Electron capture from hydrogen (n = 4) into C⁵⁺ (n = 18)

An electron in ℝ³ has H = −½Δ − 6/r_A − 1/r_B in atomic units, with A and B fixed R apart. In ξ = (r_A+r_B)/R and η = (r_B−r_A)/R, the level 18vδ of CH⁶⁺ has axial angular momentum m = 2, one node in ξ and 14 nodes in η, and 19wδ has one more in η (the names are those of the united atom). How close do their energies E come for 150 ≤ R ≤ 220?

Bounds are rounded outwards (lower ones down, upper ones up). Percentages and the tables' bounds on the gap come from the printed numbers.

A's n = 18 parabolic state with n₁ = 1, n₂ = 14 has E ≈ −1/18 − 1/R − 117/(2R²) − 6219/(2R³), and B's n = 4 state with n₂ = 0 has E ≈ −1/32 − 6/R + 36/R² + 432/R³. To order 1/R these uncertified curves meet at 5/(7/288) = 206, and with all their terms at 180. Their combinations have 14 + 0 = 14 or 15 nodes in η.

With E = −2p²/R², 2r_Ar_B(H−E) is the sum of X = −∂(ξ²−1)∂ + 4/(ξ²−1) + p²(ξ²−1) − 7Rξ on ξ > 1 and Y = −∂(1−η²)∂ + 4/(1−η²) + p²(1−η²) − 5Rη on |η| < 1. Both levels use X's second eigenvalue α, with Y's 15th or 16th β. Those never coincide, so 18vδ and 19wδ can't cross. As α + β grows with p and vanishes at a level, the level is above a trial energy exactly when α + β > 0 there. On Laguerre and Legendre series, X and Y are diagonal plus a sum of squares. Dropping the squares beyond a cut gives exact floors under α and β, and zeroing the coefficients beyond it gives ceilings.
At R = 178.57685 and p = 31.88872, 18vδ has α ≤ −1030.3903 and β ≤ 1030.3901, so α + β ≤ −0.0002, and 19wδ has α ≥ −1030.39039 and β ≥ 1030.39046, so α + β ≥ 0.00007. In Y, 1017(1−η²) − 892.9η crests at η = −0.44 with the value 1213.0, 182.6 above 18vδ's β ≈ 1030.4, so the electron has to tunnel from B to A.

At 178.57685, cuts at N Laguerre and L Legendre terms give:
N | L | 18vδ | 19wδ | apart by at least | time
5 | 42 | [−0.0652, −0.0637] | [−0.0639, −0.0631] | overlap | 40 ms
5 | 46 | [−0.06389, −0.06377] | [−0.06384, −0.06375] | overlap | 50 ms
6 | 50 | [−0.0637768, −0.0637754] | [−0.0637767, −0.0637753] | overlap | 60 ms
7 | 54 | [−0.063775551, −0.063775532] | [−0.063775504, −0.063775486] | 0.000000028 | 60 ms
8 | 54 | [−0.0637755344, −0.0637755331] | [−0.0637754891, −0.0637754878] | 0.000000044 | 60 ms
10 | 58 | [−0.0637755334, −0.0637755333] | [−0.0637754881, −0.0637754880] | 0.0000000452 | 50 ms

From 150 to 220 the two trade places. The last column has each one's probability (uncertified) of being on B's side of the crest in Y's potential.
R | 18vδ | 19wδ | gap ≤ | on B
150 | [−0.0698, −0.0697] | [−0.0664, −0.0663] | 0.0035 | >0.99, <0.01
178.576 | [−0.06377567, −0.06377566] | [−0.06377557, −0.06377556] | 1.1×10⁻⁷ | 0.95, 0.05
178.5765 | [−0.063775584, −0.063775583] | [−0.063775524, −0.063775523] | 6.1×10⁻⁸ | 0.83, 0.17
178.57685 | [−0.06377553336, −0.06377553335] | [−0.06377548808, −0.06377548807] | 4.53×10⁻⁸ | 0.51, 0.49
178.5771 | [−0.063775507, −0.063775506] | [−0.063775454, −0.063775453] | 5.4×10⁻⁸ | 0.24, 0.76
178.5775 | [−0.063775474, −0.063775473] | [−0.063775390, −0.063775389] | 8.5×10⁻⁸ | 0.08, 0.92
220 | [−0.0617, −0.0616] | [−0.0578, −0.0577] | 0.0040 | <0.01, >0.99

A table says nothing between its rows, but the product RE falls as R grows, by the virial theorem. So on a stretch [x, y] the gap is at least (y × 19wδ's floor at y − x × 18vδ's ceiling at x)/y. For instance,
on [208, 220], (208×0.0621 − 220×0.0578)/220 ≥ 0.000912;
on [199, 208], (199×0.0625 − 208×0.0593)/208 ≥ 0.000495;
on [192.8, 199], (192.8×0.0629 − 199×0.0606)/199 ≥ 0.000340;
on [178.57687, 178.576922], (178.57687×0.06377553 − 178.576922×0.063775479)/178.576922 ≥ 3.24×10⁻⁸;
on [178.576819, 178.57687], (178.576819×0.063775537 − 178.57687×0.063775486)/178.57687 ≥ 3.27×10⁻⁸;
on [178.576766, 178.576819], (178.576766×0.063775544 − 178.576819×0.063775492)/178.576819 ≥ 3.30×10⁻⁸;
on [153.7, 161.6], (153.7×0.0688 − 161.6×0.0652)/161.6 ≥ 0.000236;
on [150, 153.7], (150×0.0697 − 153.7×0.066)/153.7 ≥ 0.00202.
77 stretches prove a gap of at least 3.00×10⁻⁸, 103 stretches (6.6 s) prove 4.20×10⁻⁸, and 151 stretches (10 s) prove 4.45×10⁻⁸. So the least gap is in [4.45×10⁻⁸, 4.53×10⁻⁸], which fixes it to 1.8%; its top end is 0.00014% of hydrogen's n = 4 binding energy.

The slopes of the two series differ by 5/R² − 189/R³ − 10625/R⁴ = 0.000113 at R = 179. With that, Landau–Zener theory (no bound) gives even odds of capture in one passage at the radial speed π(4.53×10⁻⁸)²/(2 ln 2 × 0.000113) = 4.1×10⁻¹¹.